Consistent marginals for the spin-(1, ½) XX chain

Each cell n ∈ ℤ has spins aₙ and bₙ of lengths 1 and ½ (ħ = 1), and

H = Σₙ [aˣₙbˣₙ + aʸₙbʸₙ + bˣₙaˣₙ₊₁ + bʸₙaʸₙ₊₁].

Bound the ground-state energy per cell, e, by requiring a cluster's density matrix to look translation invariant.

Gaps and percentages come from the printed, rounded numbers, unless stated otherwise.

On the consecutive sites a₁, b₁, a₂, b₂, a₃ (written a₁…a₃), sharing each term equally among its copies gives

K = (1/2) (aˣ₁bˣ₁ + aʸ₁bʸ₁ + aˣ₂bˣ₂ + aʸ₂bʸ₂ + bˣ₁aˣ₂ + bʸ₁aʸ₂ + bˣ₂aˣ₃ + bʸ₂aʸ₃),

whose translates add up to H. The lowest sectors of K begin at −1.20276 for total Sᶻ = 0 (26 states), −1.162 for ±1 (22) and −1.020 for ±2 (13). So e ≥ −1.20276 (bounds are verified and rounded outwards). Averaged over translations, the true state has the same reduced density matrix (marginal) on a₁b₁a₂ and a₂b₂a₃, and minimizing ⟨K⟩ under that condition raises the bound to −1.19386. To see what matters, each row below requires one more operator to have the same mean on all its copies in the cluster. Each was picked for its gain and simplicity, from up to 13 tried at that step.

operator | copies' means in the previous optimal density matrix | e ≥ | part of the full gain so far | lost if only this row is dropped (from unrounded values)
aˣₙbˣₙ + aʸₙbʸₙ | −0.631, −0.571 | −1.19771 | 57% | under 0.1%
(aᶻₙ)² | 0.36, 0.46, 0.38 | −1.19439 | 94% | 24%
bˣₙaˣₙ₊₁ + bʸₙaʸₙ₊₁ | −0.591, −0.594 | −1.19426 | 96% | 4%
{bₙ·aₙ, aₙ·aₙ₊₁} (anticommutator) | −1.414, −1.404 | −1.19420 | 96% | 2%
aᶻₙbᶻₙ(aᶻₙ₊₁)² | −0.019, −0.024 | −1.19402 | 98% | 2%

The multipliers of these conditions add terms that cancel between translates. Rounded, they give the certificate

K′ = 0.5 (aˣ₁bˣ₁ + aʸ₁bʸ₁) + 0.5 (aˣ₂bˣ₂ + aʸ₂bʸ₂) + 0.72 (bˣ₁aˣ₂ + bʸ₁aʸ₂) + 0.28 (bˣ₂aˣ₃ + bʸ₂aʸ₃) − 0.04 (aᶻ₁)² + 0.08 (aᶻ₂)² − 0.04 (aᶻ₃)² − 0.02 {b₁·a₁, a₁·a₂} + 0.02 {b₂·a₂, a₂·a₃} + 0.08 aᶻ₁bᶻ₁(aᶻ₂)² − 0.08 aᶻ₂bᶻ₂(aᶻ₃)².

The lowest sectors of K′ begin at −1.19415 for total Sᶻ = 0, −1.167 for ±1 and −1.065 for ±2. So e ≥ −1.19415. The last row's −1.19402 uses the multipliers before rounding, and the full −1.19386 uses all the conditions, in separate certificates.

Matrix-product states of bond dimension χ give e ≤ −1.146 (χ = 2), −1.155 (χ = 4) and −1.157 (χ = 8 to 32). The best product state found has −1.000, so the correlation energy is about 0.157. The table's three lower bounds impose no condition, equal means for the terms of H, and equal marginals. The gap from the third to −1.157 is given relative to the correlation energy.

best cluster tried of each length | states | no condition | terms of H | marginals | gap | time
a₁b₁a₂ | 18 | −1.225 | −1.225 | −1.225 | 43% | 0.04 s
a₁…b₂ | 36 | −1.249 | −1.225 | −1.225 | 43% | 0.06 s
a₁…a₃ | 108 | −1.20276 | −1.1974 | −1.19386 | 23% | 0.1 s
a₁…b₃ | 216 | −1.208 | −1.184 | −1.182 | 16% | 0.2 s
a₁…a₄ | 648 | −1.182 | −1.175 | −1.174 | 11% | 2 s

Hence −1.174 ≤ e ≤ −1.157. The lower bound comes from the marginals on a₁…a₄, by a separate certificate that is not printed. On a₁…a₄, operators outside H close 6% of the gap left at −1.175.

uncertified mean | optimum on 5 spins | on 7 | trial state
aˣₙbˣₙ + aʸₙbʸₙ | −0.597 | −0.587 | −0.579
bˣₙaˣₙ₊₁ + bʸₙaʸₙ₊₁ | −0.597 | −0.587 | −0.579
(aᶻₙ)² | 0.434 | 0.449 | 0.459
{bₙ·aₙ, aₙ·aₙ₊₁} | −1.408 | −1.355 | −1.314
aᶻₙbᶻₙ(aᶻₙ₊₁)² | −0.021 | −0.030 | −0.036

The optimum has entropy under 0.01 bits on a₁…a₃ but 1.57 on a₁b₁a₂, a drop that no translation-invariant state can have. On a₁…a₄ the drop is 0.72 bits.